Two qubits with XX coupling, and two modes with transverse and bond coupling

With Pauli matrices X, Y, Z and untruncated oscillators a and b, in units of a's quantum,
H = Z₁ + Z₂ + 0.5X₁X₂ + a†a + 0.5b†b + 0.5(X₁ + X₂)(a + a†) + 0.6X₁X₂(b + b†).
Bound the ground energy E from below, by sums of squares and by constraints on the ground state's moments.

Bounds are rounded outwards (lower ones down, upper ones up). Gaps and percentages come from the printed numbers, unless stated otherwise.

H is real and commutes with Z₁Z₂(−1)^(a†a) and the relabelling (2 → 1, 1 → 2). A Ritz state with up to 12 quanta gives E ≤ −2.3174732, which is S ≈ 0.256 below the uncoupled level at −2.0616. Dropping the squares A†A with A = 0.5(X₁ + X₂) + a and 0.5A†A with A = 1.2X₁X₂ + b leaves −1.22 + Z₁ + Z₂, so E ≥ −3.2200, a gap of 3.5 S.

Any other squares A†A may be dropped too, if what remains acts on the qubits alone. Letting A combine a, a†, b, b† and qubit operators of the same symmetry gives −2.4057, closing 90% of that gap. Further terms in A, the best pair first, with the runners-up in brackets:
Y₁Y₂b and Y₁Y₂b†: −2.3981, 91% closed (in their place, the pair with Z₁Z₂b would reach about −2.3988 and that with Z₁Z₂a −2.3992).
(X₁Z₂b + Z₁X₂b) and (X₁Z₂b† + Z₁X₂b†): −2.3468, 97% closed (in their place, the pair with Z₁Z₂a would reach about −2.3915 and that with (i(Y₁b + Y₂b)) −2.3917).
(i(Y₁b + Y₂b)) and (i(Y₁b† + Y₂b†)): −2.3399, 98% closed (in their place, the pair with Y₁Y₂a would reach about −2.3420 and that with X₁X₂a −2.3441).

Pruned and rounded, such a certificate is H = R + Σ Qᵢⱼvᵢ†vⱼ, with Q positive semidefinite and given by its lower triangle:
v = (X₁ + X₂, i(Y₁ + Y₂), a, a†, X₁Z₂b + Z₁X₂b, X₁Z₂b† + Z₁X₂b†),
Q = [0.366; −0.225, 0.165; 0.364, −0.112, 0.913; 0.136, −0.112, 0, 0.087; 0.035, −0.02, 0.035, 0.012, 0.009; −0.061, 0.048, −0.012, −0.035, −0.006, 0.017].
v = (X₁X₂, i(X₁Y₂ + Y₁X₂), Z₁Z₂, b, b†, Y₁Y₂b†),
Q = [0.683; −0.275, 0.116; 0.04, −0.023, 0.017; 0.42, −0.149, −0.015, 0.386; 0.108, −0.053, 0.024, 0.012, 0.043; −0.047, 0.026, −0.016, 0.012, −0.026, 0.019].
Expanding reproduces H's terms with oscillators, for example:
X₁a: 0.364 + 0.136 = 0.5
X₁X₂b: −2·0.02 + 2·0.048 + 0.42 + 0.108 + 0.016 = 0.6
a†a: 0.913 + 0.087 = 1
b†b: 2·0.009 + 2·0.017 + 0.386 + 0.043 + 0.019 = 0.5
iY₁a: 0.112 − 0.112 = 0
Z₁b: 0.035 − 0.061 + 0.026 = 0
iX₁Y₂b: −0.035 − 0.061 + 0.149 − 0.053 = 0
Z₁Z₂b: 2·0.02 − 2·0.048 + 0.047 − 0.015 + 0.024 = 0
b²: −2·0.006 + 0.012 = 0
X₁Z₂ab: −0.012 + 0.012 = 0
What remains is R = −2.177 − 0.232(X₁X₂ + Y₁Y₂ + Z₁Z₂), whose lowest eigenvalue gives E ≥ −2.409. This short version closes 90% of the first gap.

Allowing every A that is linear in the oscillators is the same as minimizing ⟨H⟩ over moments of degree 2 with all ⟨A†A⟩ ≥ 0, and gives −2.3217. An eigenstate also has ⟨[H, O]⟩ = 0, which that optimum violates. Of the most violated cases, these four gain most, with shares from unrounded bounds:
[H, Z₁b] = −0.6iY₁X₂ − 0.5Z₁b − iY₁X₂b − i(Y₁ab + Y₁a†b) − 1.2i(Y₁X₂b² + Y₁X₂b†b) has the mean 0.025. Imposed alone, it closes 7.9% of what is left.
[H, X₁ab] = −0.5b − 0.6X₂a − 0.5X₁X₂b − 1.5X₁ab + 2iY₁ab has the mean −0.027. Imposed alone, it closes 7.8% of what is left.
[H, Z₁Z₂b] = 0.6Y₁Y₂ − 0.5Z₁Z₂b − i(Y₁Z₂ab + Y₁Z₂a†b + Z₁Y₂ab + Z₁Y₂a†b) has the mean −0.016. Imposed alone, it closes 5.4% of what is left.
[H, X₁X₂b²] = −1.2b − X₁X₂b² + 2i(X₁Y₂b² + Y₁X₂b²) has the mean −0.051. Imposed alone, it closes 4.0% of what is left.
A ground state has ⟨O†[H, O]⟩ ≥ 0 as well, since O cannot lower its energy. The cases that limit the fourth moments are
O = a²: ⟨X₁a†²a + X₂a†²a + 2a†²a²⟩ ≤ 0.
O = ab: ⟨0.5(X₁a†b†b + X₂a†b†b) + 0.6X₁X₂a†b†a + 1.5a†b†ab⟩ ≤ 0.
O = b²: ⟨1.2X₁X₂b†²b + b†²b²⟩ ≤ 0.

In the table O runs over the products whose commutator fits the degree, and ⟨Oᵢ†[H, Oⱼ]⟩ is a positive matrix. A row keeps the bound from a subset of its constraints if that came out higher.
constraints | moments | lower bound | gap/S | time
degree 2: squares | 44 | −2.3217 | 0.017 | 10 ms
and [H, O] | 44 | −2.3188 | 0.0052 | 10 ms
and O†[H, O] | 44 | −2.3188 | 0.0052 | 40 ms
degree 4: squares alone | 189 | −2.3217 | 0.017 | 0.1 s
and O†[H, O] for O = a², ab, b² | 189 | −2.31782 | 0.0014 | 80 ms
and [H, O] | 189 | −2.31760 | 5.0e-4 | 0.1 s
and O†[H, O] | 189 | −2.3174811* | 3.1e-5 | 0.6 s
*Proved, but the solver was too inaccurate to tell whether these constraints give more.
Squares of degree 4 alone gain nothing, as their quartic terms cannot cancel. The solver's residuals are bounded with the ground state's ‖aᵏψ‖ ≤ 1 and ‖bᵏψ‖ ≤ 1.2ᵏ, which follow from taking those powers for O. Maximizing ⟨H⟩ under the last row's constraints gives E ≤ −2.3174673 with no trial state.

With ⟨H⟩ held below the Ritz bound, the sixth row encloses these moments of the equal mixture of ground states:
moment | first row's optimum (uncertified) | proved
⟨Z₁⟩ | −0.859 | [−0.8668, −0.8663]
⟨X₁X₂⟩ | −0.218 | [−0.240, −0.238]
⟨X₁a⟩ | −0.159 | [−0.1425, −0.1418]
⟨X₁X₂b⟩ | −0.291 | [−0.2781, −0.2771]
⟨a²⟩ | 0.159 | [0.1418, 0.1425]
⟨a†a⟩ | 0.081 | [0.0654, 0.0660]
⟨b†b⟩ | 0.183 | [0.173, 0.175]